Order of two Bloch levels at M in a simple cubic lattice with space group Pm3̄m

A particle in the infinite continuum has H = −∇² + V, with

V = 0.4 C₁ − 0.8 C₂
C₁ = cos x + cos y + cos z
C₂ = cos x cos y cos z

Lengths are in units of a/2π and energies of (2πħ/a)²/2m, for a cube of side a. Reciprocal vectors G = (h, j, l) have integer entries, and |G|² = h² + j² + l².

At Bloch vector k = (1/2, 1/2, 0), sector A is even under (x, y, z) → (−y, −x, z) and (x, y, −z), and odd under (−x, y, z). Sector B is even under (x, −y, z) and (x, y, −z), and odd under (−x, y, z). Bound their lowest levels, E_A and E_B, and Δ = E_B − E_A.

Bounds are rounded outwards (lower ones down, upper ones up). Percentages and bounds on Δ come from the printed numbers.

Term by term V ≥ −(0.4×3 + 0.8×1) = −2, and subdividing the cell proves V ≥ v = −1.21.

Sector A has symmetrized waves of kinetic energy 0.5, 1.5, 2.5, …, of which nine are needed.

function | kinetic energy t | mean square
f₁ = sin(x/2) sin(y/2) | 0.5 | 1/4
f₂ = sin(x/2) sin(y/2) cos z | 1.5 | 1/8
f₃ = sin(3x/2) sin(y/2) + sin(x/2) sin(3y/2) | 2.5 | 1/2
f₄ = sin(3x/2) sin(y/2) cos z + sin(x/2) sin(3y/2) cos z | 3.5 | 1/4
f₅ = sin(3x/2) sin(3y/2) | 4.5 | 1/4
f₆ = sin(3x/2) sin(3y/2) cos z | 5.5 | 1/8
f₇ = sin(5x/2) sin(y/2) + sin(x/2) sin(5y/2) | 6.5 | 1/2
f₈ = sin(5x/2) sin(y/2) cos z + sin(x/2) sin(5y/2) cos z | 7.5 | 1/4
f₉ = sin(5x/2) sin(3y/2) cos z + sin(3x/2) sin(5y/2) cos z | 9.5 | 1/4

C₁f₁ = −f₁ + f₂ + (1/2) f₃
C₂f₁ = (1/4) f₂ − (1/4) f₄ + (1/4) f₆
Vf₁ = −0.4 f₁ + 0.2 f₂ + 0.2 f₃ + 0.2 f₄ − 0.2 f₆
C₁f₃ = f₁ − (1/2) f₃ + f₄ + f₅ + (1/2) f₇
C₂f₃ = −(1/2) f₂ + (1/4) f₄ − (1/4) f₈ + (1/4) f₉
Vf₃ = 0.4 f₁ + 0.4 f₂ − 0.2 f₃ + 0.2 f₄ + 0.4 f₅ + 0.2 f₇ + 0.2 f₈ − 0.2 f₉

So f₁ has energy θ = 0.5 − 0.4 = 0.1, and squared couplings (after normalization) w₂ = 0.2²/2 = 0.02, w₃ = 0.2²×2 = 0.08, w₄ = 0.2² = 0.04 and w₆ = 0.2²/2 = 0.02. Orthogonal to f₁ and f₃, H ≥ t + v ≥ 1.5 − 1.21 = 0.29. So E = −0.005 is a lower bound if the Schur complement of H − E on f₁ and f₃ is nonnegative. Each other function lowers that by at most the product of its couplings over t + v − E, which leaves 1/4 × [[a, b], [b, c]], with
a = 0.105 − 0.02/0.295 − 0.04/2.295 − 0.02/4.295 ≥ 0.0151
c = 4.61 − 0.08/0.295 − 0.04/2.295 − 0.16/3.295 − 0.08/5.295 − 0.04/6.295 − 0.04/8.295 ≥ 4.2465
|b| = |0.4 − 0.04/0.295 − 0.04/2.295| ≤ 0.247
As a > 0 and ac ≥ b², E_A ≥ −0.005. From above, f₁ + u f₃ has energy (0.1 + 0.8 u + 4.6 u²)/(1 + 2 u²), and u = −0.089 gives E_A ≤ 0.065.

Sector B starts at t = 0.5, 1.5, 2.5, …, of which twelve are needed.

function | t | mean square
g₁ = sin(x/2) cos(y/2) | 0.5 | 1/4
g₂ = sin(x/2) cos(y/2) cos z | 1.5 | 1/8
g₃ = sin(3x/2) cos(y/2) | 2.5 | 1/4
g₄ = sin(x/2) cos(3y/2) | 2.5 | 1/4
g₅ = sin(3x/2) cos(y/2) cos z | 3.5 | 1/8
g₆ = sin(x/2) cos(3y/2) cos z | 3.5 | 1/8
g₇ = sin(3x/2) cos(3y/2) | 4.5 | 1/4
g₈ = sin(x/2) cos(y/2) cos 2z | 4.5 | 1/8
g₉ = sin(3x/2) cos(3y/2) cos z | 5.5 | 1/8
g₁₀ = sin(3x/2) cos(y/2) cos 2z | 6.5 | 1/8
g₁₁ = sin(x/2) cos(3y/2) cos 2z | 6.5 | 1/8
g₁₂ = sin(3x/2) cos(3y/2) cos 2z | 8.5 | 1/8

C₁g₁ = g₂ + (1/2) g₃ + (1/2) g₄
C₂g₁ = −(1/4) g₂ + (1/4) g₅ − (1/4) g₆ + (1/4) g₉
Vg₁ = 0.6 g₂ + 0.2 g₃ + 0.2 g₄ − 0.2 g₅ + 0.2 g₆ − 0.2 g₉
C₁g₂ = (1/2) g₁ + (1/2) g₅ + (1/2) g₆ + (1/2) g₈
C₂g₂ = −(1/8) g₁ + (1/8) g₃ − (1/8) g₄ + (1/8) g₇ − (1/8) g₈ + (1/8) g₁₀ − (1/8) g₁₁ + (1/8) g₁₂
Vg₂ = 0.3 g₁ − 0.1 g₃ + 0.1 g₄ + 0.2 g₅ + 0.2 g₆ − 0.1 g₇ + 0.3 g₈ − 0.1 g₁₀ + 0.1 g₁₁ − 0.1 g₁₂

Here θ = 0.5, and w₂ = 0.6²/2 = 0.18, w₃ = 0.2² = 0.04, w₄ = 0.2² = 0.04, w₅ = 0.2²/2 = 0.02, w₆ = 0.2²/2 = 0.02 and w₉ = 0.2²/2 = 0.02. Keeping g₁ and g₂, with E = 0.241 below 2.5 − 1.21:
a = 0.259 − 0.08/1.049 − 0.04/2.049 − 0.02/4.049 ≥ 0.1582
c = 0.6295 − 0.02/1.049 − 0.04/2.049 − 0.055/3.049 − 0.01/5.049 − 0.005/7.049 ≥ 0.5701
b = 0.3
As a > 0 and ac ≥ b², E_B ≥ 0.241. From above, g₁ + u g₂ has energy (0.5 + 0.6 u + 0.75 u²)/(1 + 0.5 u²), and u = −0.52 gives E_B ≤ 0.345.

So far 0.176 ≤ Δ ≤ 0.35, which already puts A lower. Now let P project on a sector's n functions of least kinetic energy, listed above or not. Ritz's upper bound ignores the rest. Schur's lower bound keeps the couplings to them, but lowers V to −1.21 among them. Aronszajn's lowers W = V + 1.21 ≥ 0 to WP(PWP)⁻¹PW, and also bounds the second level, which Temple's inequality needs.

sector | n | Ritz (upper) | Schur | Aronszajn | Temple | (upper − best lower)/splitting | time
A | 1 | 0.10 | −0.05 | −0.03 | −0.53 | 52% | 5 ms
A | 3 | 0.052 | 0.036 | 0.036 | 0.005 | 6.4% | 5 ms
A | 7 | 0.03980 | 0.03926 | 0.03929 | 0.03653 | 0.20% | 4 ms
A | 16 | 0.0393619 | 0.0393569 | 0.0393570 | 0.0393024 | 0.0020% | 5 ms
B | 1 | 0.50 | −0.08 | 0.02 | −0.77 | 193% | 11 ms
B | 4 | 0.312 | 0.276 | 0.279 | 0.240 | 13% | 5 ms
B | 9 | 0.2897 | 0.2879 | 0.2880 | 0.2819 | 0.68% | 11 ms
B | 21 | 0.288267 | 0.288235 | 0.288236 | 0.288016 | 0.012% | 6 ms
B | 52 | 0.28823920 | 0.28823916 | 0.28823916 | 0.28823873 | 1.6×10⁻⁵% | 8 ms

Hence 0.24887726 ≤ Δ ≤ 0.24888220, and A is lower. Among all the levels at this k (uncertified), E_A is band 1 and E_B is shared by bands 2 and 3.

First-order perturbation theory gives Δ = 0.4. Second order gives 0.1 − 0.02/1 − 0.08/2 − 0.04/3 − 0.02/5 ≈ 0.0227 for A, which is provably too low, by about 6.7% of |Δ|. For B it gives 0.5 − 0.18/1 − 0.08/2 − 0.04/3 − 0.02/5 ≈ 0.2627, which is provably too low, by about 10% of |Δ|.

Against E_B ≈ 0.288239, at n = 9 the Ritz value, 0.289672, is 0.001433 too high and the Schur bound, 0.287931, is 0.000308 too low. The omitted part of the state has mean kinetic energy 7.0 and mean potential −0.1 (uncertified), where the bound assumes −1.21. Giving every omitted function the least of their kinetic energies, 6.5, makes the Schur bound 0.287732, which multiplies its error by 1.6. Using the floor −2 instead makes the Schur bound 0.287628, which multiplies its error by 2.0.